Five electrons on a sphere

Five electrons move on a continuous sphere of radius R = 0.5 bohr. In units of R and ħ²/mR², and with angular momenta l, H = Σ½lᵢ² + ΣV over ten pairs, with V = 0.5/r along the chord r. E is the lowest level of symmetry ⁴G°.

Bounds are rounded outwards (lower ones down, upper ones up). Gaps come from the printed numbers.

Shells l = 0, 1, 2, 3, … have energies 0, 1, 3, 6, … This symmetry first occurs in the configuration sp³d, and has 1, 1, 1, 3, 6, 14, 2, … multiplets at kinetic energies 6, 7, 8, 9, 10, 11, 12, … So r ≤ 2 gives E ≥ 6 + 10 × 0.25 = 8.5.

In Legendre polynomials 1/r = ΣPₖ and r = 4/3 − (4/5)P₁ − (4/21)P₂ − (4/45)P₃ − … By exchange symmetry and angular momentum J, that state and the first of some other symmetries have these numbers of pairs.
pair | J | ⟨1/r⟩ = ⟨P₀⟩ + ⟨P₁⟩ + … | ⟨r⟩ | ⁴G° | ⁶D° | ²Gᵉ | ⁴Fᵉ
s², symmetric | 0 | 1 | 4/3 | 0 | 0 | 1 | 1
sp, antisymmetric | 1 | 1 − 1/3 = 2/3 | 8/5 | 5/2 | 3 | 3 | 3
sp, symmetric | 1 | 1 + 1/3 = 4/3 | 16/15 | 1/2 | 0 | 1 | 1
sd, antisymmetric | 2 | 1 + 0 − 1/5 = 4/5 | 48/35 | 1 | 1 | 3/2 | 3/2
sd, symmetric | 2 | 1 + 0 + 1/5 = 6/5 | 136/105 | 0 | 0 | 1/2 | 1/2
p², antisymmetric | 1 | 1 + 0 − 1/5 = 4/5 | 48/35 | 3/2 | 3 | 0 | 1
p², symmetric | 2 | 1 + 0 + 1/25 = 26/25 | 232/175 | 3/2 | 0 | 1 | 0
pd, antisymmetric | 1 | 1 − 1/15 + 1/5 − 9/35 = 92/105 | 48/35 | 0 | 3/5 | 0 | 0
pd, antisymmetric | 2 | 1 + 1/5 − 1/5 − 3/35 = 32/35 | 128/105 | 2/3 | 1 | 0 | 2/3
pd, antisymmetric | 3 | 1 − 2/5 + 2/35 − 3/245 = 158/245 | 1208/735 | 11/6 | 7/5 | 3/2 | 4/3
pd, symmetric | 3 | 1 + 2/5 + 2/35 + 3/245 = 72/49 | 736/735 | 1/2 | 0 | 1/2 | 0
For ⁴G°, first order is 6 + 0.5 × (1.6667 + 0.6667 + 0.8000 + 1.2000 + 1.5600 + 0.6095 + 1.1823 + 0.7347), so E ≤ 10.210. Bazley's V ≥ Π(ΠV⁻¹Π)⁻¹Π, with Π projecting on this configuration, puts 1/⟨r⟩ for ⟨1/r⟩, giving 6 + 0.5 × (1.5625 + 0.4688 + 0.7292 + 1.0938 + 1.1315 + 0.5469 + 1.1155 + 0.4993) ≈ 9.574, but the untouched levels start at 7, so only that much is proved.

Projecting V + c on all products under a kinetic cut leaves the others above cut − 10c. For example 1/(V + 1.2) ≈ 0.613 − 0.125P₁ − 0.0835P₂ − 0.0599P₃ − … Against Rayleigh–Ritz there, relative to the Coulomb shift 4.11:
cut | multiplets | c | lower | upper | gap | time
9 | 3 | 0 | 9.000 | 10.180 | 29% | 20 ms
11 | 12 | 0 | 9.826 | 10.151 | 7.9% | 50 ms
14 | 38 | 0.3 | 9.945 | 10.127 | 4.4% | 0.17 s
16 | 83 | 0.5 | 9.973 | 10.122 | 3.6% | 0.41 s
19 | 171 | 0.8 | 10.009 | 10.114 | 2.6% | 0.80 s
23 | 431 | 1.2 | 10.026 | 10.111 | 2.1% | 2.6 s
At the last cut c = 0 would give 9.987. Altogether 10.026 ≤ E ≤ 10.111. In the trial state's main configurations, the projected (and trial) state has weight 0.978 (0.969) in sp³d, 0.009 (0.012) in s²pd², 0.005 (0.006) in s²p²f, 0.003 (0.004) in p³d² and 0.002 (0.004) in sp²df, and its pairs average P₁ ≈ −0.129 (−0.131), P₂ ≈ −0.053 (−0.055) and P₃ ≈ −0.008 (−0.009).

The same method encloses those other symmetries' lowest levels.
symmetry | first in | first order | lowest level | against E
⁶D° | sp³d | 6 + 0.5 × (2.0000 + 0.8000 + 2.4000 + 0.5257 + 0.9143 + 0.9029) ≈ 9.771 | [9.7430, 9.7525] | 0.2735 to 0.3680 below
²Gᵉ | s²p²d | 5 + 0.5 × (1.0000 + 2.0000 + 1.3333 + 1.2000 + 0.6000 + 1.0400 + 0.9673 + 0.7347) ≈ 9.438 | [9.16, 9.32] | 0.706 to 0.951 below
⁴Fᵉ | s²p²d | 5 + 0.5 × (1.0000 + 2.0000 + 1.3333 + 1.2000 + 0.6000 + 0.8000 + 0.6095 + 0.8599) ≈ 9.201 | [9.01, 9.12] | 0.906 to 1.101 below